A contact force in a quartic potential

(a) A particle on the line has H = −d²/dx² + 3δ(x) + V with V = x⁴ − x²/4 − 2|x| (ħ²/2m = 1). Enclose its lowest energy E₀.
(b) As in (a), with V = x⁴ − x² − 2|x|.

Bounds are rounded outwards (lower ones down, upper ones up). Gaps and percentages come from the rounded numbers as printed.

(a) The ground state is even, so work on x > 0. The energy is ∫(ψ′² + Vψ²) + (3/2)ψ(0)². Completing the square with any W gives ∫((ψ′ + Wψ)² + Uψ²), with U = V + W′ − W², plus a boundary term. The boundary term is (W(0) + 3/2)ψ(0)², so W(0) = −3/2 gives E₀ ≥ inf U.

With W = ax − 3/2, inf U is largest near a = 2.26. For W = 9x/4 − 3/2, U = x⁴ − x²/4 − 2x + 9/4 − (81x²/16 − 27x/4 + 9/4), and
  U = x(x − 4/3)²(x + 8/3) + x²/48 + x/108 ≥ 0
so E₀ ≥ 0.

Upper bound. In this form of the energy a trial state needs no condition at 0. Take ψ = (1 + 5x)φ with φ = e^(−2x), so that ψ′/φ = 3 − 10x. Averaging over the normalized φ², ⟨xⁿ⁺¹⟩/⟨xⁿ⟩ = (n + 1)/4, so ⟨x⟩ = 1/4, ⟨x²⟩ = 1/8, ⟨x³⟩ = 3/32, ⟨x⁴⟩ = 3/32, ⟨x⁵⟩ = 15/128 and ⟨x⁶⟩ = 45/256. Then
  norm = ⟨25x² + 10x + 1⟩ = 25/8 + 5/2 + 1 = 53/8
  kinetic = ⟨100x² − 60x + 9⟩ = 25/2 − 15 + 9 = 13/2
  potential = ⟨25x⁶ + 10x⁵ − 21x⁴/4 − 105x³/2 − 81x²/4 − 2x⟩ = 1125/256 + 75/64 − 63/128 − 315/64 − 81/32 − 1/2 = −737/256
Also ψ(0)²/∫φ² = 4, so E₀ ≤ (13/2 − 737/256 + 6)/(53/8) = 2463/1696 < 1.46.

Take ψ = (1 + 3x + 16x²)φ with φ = e^(−3x), so that ψ′/φ = 23x − 48x². Averaging over the normalized φ², ⟨xⁿ⁺¹⟩/⟨xⁿ⟩ = (n + 1)/6, so ⟨x⟩ = 1/6, ⟨x²⟩ = 1/18, ⟨x³⟩ = 1/36, ⟨x⁴⟩ = 1/54, ⟨x⁵⟩ = 5/324, ⟨x⁶⟩ = 5/324, ⟨x⁷⟩ = 35/1944 and ⟨x⁸⟩ = 35/1458. Then
  norm = ⟨256x⁴ + 96x³ + 41x² + 6x + 1⟩ = 128/27 + 8/3 + 41/18 + 1 + 1 = 631/54
  kinetic = ⟨2304x⁴ − 2208x³ + 529x²⟩ = 128/3 − 184/3 + 529/18 = 193/18
  potential = ⟨256x⁸ + 96x⁷ − 23x⁶ − 530x⁵ − 805x⁴/4 − 167x³/2 − 49x²/4 − 2x⟩ = 4480/729 + 140/81 − 115/324 − 1325/162 − 805/216 − 167/72 − 49/72 − 1/3 = −45025/5832
Also ψ(0)²/∫φ² = 6, so E₀ ≤ (193/18 − 45025/5832 + 9)/(631/54) = 69995/68148 < 1.03.

So 0.00 ≤ E₀ ≤ 1.03, a gap of 50% of the zero-point energy (2.08). Numerically (uncertified) E₀ ≈ 0.717. On the same scale the lower bound misses it by 34%, and the upper bounds 1.46 and 1.03 by 36% and 15%.

(b) The boundary term is (W(0) + 3/2)ψ(0)², so W(0) = −3/2 gives E₀ ≥ inf U.

With W = ax − 3/2, inf U is largest near a = 1.83. For W = 9x/5 − 3/2, U = x⁴ − x² − 2x + 9/5 − (81x²/25 − 27x/5 + 9/4), and
  U + 23/50 = x⁴ − 106x²/25 + 17x/5 + 1/100 = x(x − 6/5)²(x + 12/5) + (2/25)(x − 7/20)² + 1/5000 ≥ 0
so E₀ ≥ −23/50 = −0.46.

Upper bound. Take ψ = (1 + 6x)φ with φ = e^(−2x), so that ψ′/φ = 4 − 12x. Averaging over the normalized φ², ⟨xⁿ⁺¹⟩/⟨xⁿ⟩ = (n + 1)/4, so ⟨x⟩ = 1/4, ⟨x²⟩ = 1/8, ⟨x³⟩ = 3/32, ⟨x⁴⟩ = 3/32, ⟨x⁵⟩ = 15/128 and ⟨x⁶⟩ = 45/256. Then
  norm = ⟨36x² + 12x + 1⟩ = 9/2 + 3 + 1 = 17/2
  kinetic = ⟨144x² − 96x + 16⟩ = 18 − 24 + 16 = 10
  potential = ⟨36x⁶ + 12x⁵ − 35x⁴ − 84x³ − 25x² − 2x⟩ = 405/64 + 45/32 − 105/32 − 63/8 − 25/8 − 1/2 = −451/64
Also ψ(0)²/∫φ² = 4, so E₀ ≤ (10 − 451/64 + 6)/(17/2) = 573/544 < 1.06.

Take ψ = (1 + 3x + 18x²)φ with φ = e^(−3x), so that ψ′/φ = 27x − 54x². Averaging over the normalized φ², ⟨xⁿ⁺¹⟩/⟨xⁿ⟩ = (n + 1)/6, so ⟨x⟩ = 1/6, ⟨x²⟩ = 1/18, ⟨x³⟩ = 1/36, ⟨x⁴⟩ = 1/54, ⟨x⁵⟩ = 5/324, ⟨x⁶⟩ = 5/324, ⟨x⁷⟩ = 35/1944 and ⟨x⁸⟩ = 35/1458. Then
  norm = ⟨324x⁴ + 108x³ + 45x² + 6x + 1⟩ = 6 + 3 + 5/2 + 1 + 1 = 27/2
  kinetic = ⟨2916x⁴ − 2916x³ + 729x²⟩ = 54 − 81 + 81/2 = 27/2
  potential = ⟨324x⁸ + 108x⁷ − 279x⁶ − 750x⁵ − 260x⁴ − 96x³ − 13x² − 2x⟩ = 70/9 + 35/18 − 155/36 − 625/54 − 130/27 − 8/3 − 13/18 − 1/3 = −529/36
Also ψ(0)²/∫φ² = 6, so E₀ ≤ (27/2 − 529/36 + 9)/(27/2) = 281/486 < 0.58.

So −0.46 ≤ E₀ ≤ 0.58, a gap of 49% of the zero-point energy (2.11). Numerically (uncertified) E₀ ≈ 0.108. On the same scale the lower bound misses it by 27%, and the upper bounds 1.06 and 0.58 by 45% and 22%.